Checking a proposed bound for ten Majorana fermions with eight couplings

The γᵢ are Hermitian, with γᵢγⱼ + γⱼγᵢ = 2δᵢⱼ, and act on 32 states, of both fermion parities. A string is a Hermitian product such as iγ₁γ₂, and squares to 1. A bound on the lowest eigenvalue E₀ is claimed by adding the numbered lines. Is the proof sound, and is the claim true?
  (a) H = 4γ₁γ₄γ₅γ₇ − 3γ₁γ₄γ₆γ₁₀ − 3γ₂γ₄γ₅γ₆ − γ₂γ₄γ₉γ₁₀ − 4γ₂γ₆γ₈γ₉ + 4γ₃γ₄γ₅γ₆ − 3γ₃γ₅γ₆γ₈ + 4γ₆γ₈γ₉γ₁₀
    (1) −3γ₂γ₄γ₅γ₆ + 4γ₃γ₄γ₅γ₆ + 4γ₆γ₈γ₉γ₁₀ ≥ −√41, as these anticommute
    (2) 4γ₁γ₄γ₅γ₇ − 3γ₃γ₅γ₆γ₈ ≥ −5, as these anticommute
    (3) −4γ₂γ₆γ₈γ₉ − 3γ₁γ₄γ₆γ₁₀ ≥ −5, as these anticommute
    (4) −γ₂γ₄γ₉γ₁₀ ≥ −1
    Claim: E₀ ≥ −11 − √41
  (b) H = γ₁γ₄γ₅γ₇ + 2γ₁γ₄γ₆γ₁₀ − 2γ₂γ₄γ₅γ₆ + 2γ₂γ₄γ₉γ₁₀ + 2γ₂γ₆γ₈γ₉ − γ₃γ₄γ₅γ₆ − γ₃γ₅γ₆γ₈ − γ₆γ₈γ₉γ₁₀
    (1) −2γ₂γ₄γ₅γ₆ − γ₃γ₄γ₅γ₆ − γ₆γ₈γ₉γ₁₀ ≥ −√6, as these anticommute
    (2) γ₁γ₄γ₅γ₇ + 2γ₂γ₄γ₉γ₁₀ ≥ −√5, as these anticommute
    (3) −γ₃γ₅γ₆γ₈ ≥ −1
    (4) 2γ₂γ₆γ₈γ₉ + 2γ₁γ₄γ₆γ₁₀ ≥ −2, as when one string is ±1 the rest have mean 0
    Claim: E₀ ≥ −3 − √5 − √6
  (c) H = γ₁γ₄γ₅γ₇ + γ₁γ₄γ₆γ₁₀ + γ₂γ₄γ₅γ₆ + γ₂γ₄γ₉γ₁₀ + γ₂γ₆γ₈γ₉ − γ₃γ₄γ₅γ₆ + γ₃γ₅γ₆γ₈ − γ₆γ₈γ₉γ₁₀
    (1) γ₂γ₄γ₅γ₆ − γ₃γ₄γ₅γ₆ + γ₂γ₆γ₈γ₉ − γ₆γ₈γ₉γ₁₀ ≥ −2, as these anticommute
    (2) γ₁γ₄γ₅γ₇ + γ₂γ₄γ₉γ₁₀ ≥ −√2, as these anticommute
    (3) γ₃γ₅γ₆γ₈ + γ₁γ₄γ₆γ₁₀ ≥ −√2, as these anticommute
    Claim: E₀ ≥ −2 − 2√2

Proved bounds are rounded outwards (lower ones down, upper ones up). Percentages come from the rounded numbers as printed.

(a) Line by line:
(1) (−3γ₂γ₄γ₅γ₆ + 4γ₃γ₄γ₅γ₆ + 4γ₆γ₈γ₉γ₁₀)² = 41, so the minimum is −√41.
(2) (4γ₁γ₄γ₅γ₇ − 3γ₃γ₅γ₆γ₈)² = 25, so the minimum is −5.
(3) (−4γ₂γ₆γ₈γ₉ − 3γ₁γ₄γ₆γ₁₀)² = 25, so the minimum is −5.
(4) (−γ₂γ₄γ₉γ₁₀)² = 1, so the minimum is −1.
The left sides add up to H. So the proof is sound, and E₀ ≥ −11 − √41 ≥ −17.4032.

For an upper bound, start from the uniform mixture with γ₃γ₄γ₅γ₆ = γ₁γ₄γ₅γ₇ = −1, γ₁γ₄γ₆γ₁₀ = 1. With c = cos θ and s = sin θ, U = exp(iθG/2) has U†PU = cP + i·sPG if P anticommutes with G. Apply U in turn for
  G = iγ₃γ₄γ₅γ₈γ₉γ₁₀, c₁ = 21/29, s₁ = 20/29
  G = iγ₁γ₂γ₄γ₈γ₉γ₁₀, c₂ = 12/13, s₂ = 5/13
  G = iγ₂γ₃, c₃ = 12/13, s₃ = 5/13
  G = iγ₁γ₃γ₄γ₆γ₇γ₈, c₄ = 24/25, s₄ = 7/25
Only products of the fixed strings have nonzero means in the starting state, so ⟨γ₁γ₄γ₅γ₇⟩ = −c₄ = −24/25, ⟨γ₁γ₄γ₆γ₁₀⟩ = c₂c₄ = 288/325, ⟨γ₂γ₄γ₅γ₆⟩ = c₁c₂s₃ = 1260/4901, ⟨γ₂γ₄γ₉γ₁₀⟩ = 0, ⟨γ₂γ₆γ₈γ₉⟩ = s₂c₃ = 60/169, ⟨γ₃γ₄γ₅γ₆⟩ = −c₁c₂c₃c₄ = −72576/122525, ⟨γ₃γ₅γ₆γ₈⟩ = s₄ = 7/25, ⟨γ₆γ₈γ₉γ₁₀⟩ = −s₁c₂ = −240/377. This gives ⟨H⟩ = 4·(−24/25) − 3·(288/325) − 3·(1260/4901) − 4·(60/169) + 4·(−72576/122525) − 3·(7/25) + 4·(−240/377) ≤ −14.4456.

Hence −17.4032 ≤ E₀ ≤ −14.4456, a gap of 20% of the trial energy's depth below the spectrum's mean (at 0). Numerically (uncertified) E₀ ≈ −15.6162, so the lower bound has 60% of the slack.

(b) Line by line:
(1) (−2γ₂γ₄γ₅γ₆ − γ₃γ₄γ₅γ₆ − γ₆γ₈γ₉γ₁₀)² = 6, so the minimum is −√6.
(2) (γ₁γ₄γ₅γ₇ + 2γ₂γ₄γ₉γ₁₀)² = 5, so the minimum is −√5.
(3) (−γ₃γ₅γ₆γ₈)² = 1, so the minimum is −1.
(4) (2γ₂γ₆γ₈γ₉ + 2γ₁γ₄γ₆γ₁₀)² = 8, so the minimum is −2√2, not −2. It is reached where no one string is ±1.
The left sides add up to H. With line (4) corrected, the argument proves only E₀ ≥ −√6 − √5 − 1 − 2√2 = −1 − 2√2 − √5 − √6 ≥ −8.5140, against the claimed −3 − √5 − √6 ≈ −7.6856.

For an upper bound, start from the uniform mixture with γ₂γ₄γ₅γ₆ = γ₃γ₅γ₆γ₈ = 1, γ₂γ₆γ₈γ₉ = γ₂γ₄γ₉γ₁₀ = −1. Apply U in turn for
  G = iγ₁γ₃γ₄γ₅γ₈γ₁₀, c₁ = 4/5, s₁ = −3/5
  G = iγ₁γ₂γ₅γ₇γ₉γ₁₀, c₂ = 12/13, s₂ = 5/13
  G = iγ₂γ₄γ₅γ₈γ₉γ₁₀, c₃ = 24/25, s₃ = 7/25
Then ⟨γ₁γ₄γ₅γ₇⟩ = −s₂ = −5/13, ⟨γ₁γ₄γ₆γ₁₀⟩ = s₁ = −3/5, ⟨γ₂γ₄γ₅γ₆⟩ = c₃ = 24/25, ⟨γ₂γ₄γ₉γ₁₀⟩ = −c₂ = −12/13, ⟨γ₂γ₆γ₈γ₉⟩ = −c₁c₃ = −96/125, ⟨γ₃γ₄γ₅γ₆⟩ = 0, ⟨γ₃γ₅γ₆γ₈⟩ = c₁c₂ = 48/65, ⟨γ₆γ₈γ₉γ₁₀⟩ = s₃ = 7/25. This gives ⟨H⟩ = −5/13 + 2·(−3/5) − 2·(24/25) + 2·(−12/13) + 2·(−96/125) − 48/65 − 7/25 ≤ −7.9052. That is below the claimed bound, so the claim is false.

Hence −8.5140 ≤ E₀ ≤ −7.9052, a gap of 7.7% of the trial energy's depth below the spectrum's mean (at 0). Numerically E₀ ≈ −8.0161, so the lower bound has 82% of the slack.

(c) Line by line:
(1) γ₂γ₄γ₅γ₆ and γ₂γ₆γ₈γ₉ commute, and leave the cross term 2(γ₂γ₄γ₅γ₆)(γ₂γ₆γ₈γ₉) = −2γ₄γ₅γ₈γ₉. The square is 4 − 2γ₄γ₅γ₈γ₉, so the minimum is −√6, not −2.
(2) (γ₁γ₄γ₅γ₇ + γ₂γ₄γ₉γ₁₀)² = 2, so the minimum is −√2.
(3) (γ₃γ₅γ₆γ₈ + γ₁γ₄γ₆γ₁₀)² = 2, so the minimum is −√2.
The left sides add up to H. With line (1) corrected, the argument proves only E₀ ≥ −√6 − √2 − √2 = −2√2 − √6 ≥ −5.2780, against the claimed −2 − 2√2 ≈ −4.8284.

For an upper bound, start from the uniform mixture with γ₂γ₄γ₅γ₆ = γ₃γ₅γ₆γ₈ = γ₂γ₆γ₈γ₉ = γ₂γ₄γ₉γ₁₀ = −1. Apply U in turn for
  G = iγ₂γ₁₀, c₁ = 15/17, s₁ = 8/17
  G = iγ₁γ₃γ₄γ₅γ₈γ₁₀, c₂ = 15/17, s₂ = 8/17
  G = iγ₁γ₂γ₅γ₇γ₉γ₁₀, c₃ = 15/17, s₃ = 8/17
  G = iγ₂γ₃, c₄ = 24/25, s₄ = −7/25
Then ⟨γ₁γ₄γ₅γ₇⟩ = −s₃ = −8/17, ⟨γ₁γ₄γ₆γ₁₀⟩ = −s₂ = −8/17, ⟨γ₂γ₄γ₅γ₆⟩ = −c₁c₄ = −72/85, ⟨γ₂γ₄γ₉γ₁₀⟩ = −c₃c₄ = −72/85, ⟨γ₂γ₆γ₈γ₉⟩ = −c₁c₂c₄ = −216/289, ⟨γ₃γ₄γ₅γ₆⟩ = −c₁s₄ = 21/85, ⟨γ₃γ₅γ₆γ₈⟩ = −c₂c₃c₄ = −216/289, ⟨γ₆γ₈γ₉γ₁₀⟩ = s₁ = 8/17. This gives ⟨H⟩ = −8/17 − 8/17 − 72/85 − 72/85 − 216/289 − 21/85 − 216/289 − 8/17 = −1401/289 ≤ −4.8477. That is below the claimed bound, so the claim is false.

Hence −5.2780 ≤ E₀ ≤ −4.8477, a gap of 8.9% of the trial energy's depth below the spectrum's mean (at 0). Numerically E₀ ≈ −4.9152, so the lower bound has 84% of the slack.